Dicke model of 20 qubits with a diamagnetic term and a direct dipole coupling

N = 20 qubits with Pauli matrices X, Y, Z couple to an untruncated mode through q = a + a† and y = ΣXᵢ/√N. In units of a's quantum,
H = a†a + ΣZᵢ + 0.25q² + 0.5qy + 0.5y².
Enclose the ground energy E over all spin sectors, and ⟨q²⟩.

Bounds and percentage ranges are rounded outwards (lower ends down, upper ends up), and product states' energies are rounded up. Gaps and percentage errors come from the printed numbers.

With |A|² = A†A, a†a = |a − a†|²/4 + q²/4 − 1/2, so the commuting coordinates x = (q, y) have the potential xᵀKx/4, with K = [2, 1; 1, 2]. The qubits' splitting is Δ = 2. If their total spin were an oscillator (Holstein–Primakoff), the squared frequencies would be the eigenvalues of diag(1, 2)(K + diag(0, 2)), so z² − 10z + 14 = 0 and z ≈ 1.68, 8.32. The unrounded roots estimate E as (Σ√z − 3)/2 − 20 ≈ −19.40935. A product state with ⟨X⟩ = 0, and each mode in its best Gaussian state, gives E ≤ −19.29289. Ritz's method on 1701 permutation-symmetric states about it gives E ≤ −19.40767, a gain of C ≈ 0.115.

From below, subtract |A|²/4 for one operator A on each mode and each qubit, as if the ground state were a Gaussian in x.
For a: A = (a − a†) + 1.37q + 0.24y. Its commutator leaves (1.37 − 1)/2 = 0.185.
For a qubit: A = −icY + 1.39(X − y/√20) + (0.34q + 1.96y)/√20. Its own X has the weight 1.39 + (1.96 − 1.39)/20 = 1.4185, so c = 2/1.4185 ≈ 1.40994 makes the commutator supply Z. In the sum over the group, Σ(X − y/√N)² = N − y² and its cross terms cancel, so the group costs 20(c² + 1.39²)/4 ≤ 19.60016.
Let W's rows be the linear forms in x that end each A. What is left of K is
K + diag(0, 1.39²) − WᵀW = [0.0075, 0.0048; 0.0048, 0.0329].
That is positive semidefinite, with the nonzero pivots 0.0075, 0.030, so E ≥ 0.185 − 19.60016 = −19.41516.

With more digits, and with parts of W left out:
restriction | lower bound | gap/C | time
no x in the mode's A (adiabatic) | −20.084 | 5.9 | 10 ms
W diagonal | −19.773 | 3.2 | 10 ms
no q in the qubits' A | −19.469 | 0.53 | 10 ms
no y in the mode's A | −19.424 | 0.14 | 10 ms
no restriction | −19.40791 | 0.0021 | 10 ms
The oscillator estimate is too low by 1.2% to 1.5% of C.

Re-optimized squares give H + 0.05q² ≥ −19.37136 and H − 0.05q² ≥ −19.44661. Subtracting E ≤ −19.40767 and dividing shows 0.7262 ≤ ⟨q²⟩ ≤ 0.7788 in the ground state, where a's vacuum has 1.

With one thing changed, and C taken afresh in each row:
change | product state's energy (⟨X⟩ = 0) | oscillator estimate | E | gap/C
mode–qubit couplings × 0.25 | −19.29289 | −19.38053 | [−19.37865, −19.37846] | 0.0022
× 0.5 | −19.29289 | −19.38612 | [−19.38432, −19.38412] | 0.0022
× 0.75 | −19.29289 | −19.39562 | [−19.39397, −19.39376] | 0.0021
× 1.5 | −19.29289 | −19.45169 | [−19.45094, −19.45059] | 0.0022
× 2 | −19.29289 | −19.52156 | [−19.52211, −19.52142] | 0.0030
each N × 4 | −79.292893 | −79.409347 | [−79.408993, −79.408933] | 5.2e-4
each N × 20 | −399.292893 | −399.409347 | [−399.409284, −399.409264] | 1.7e-4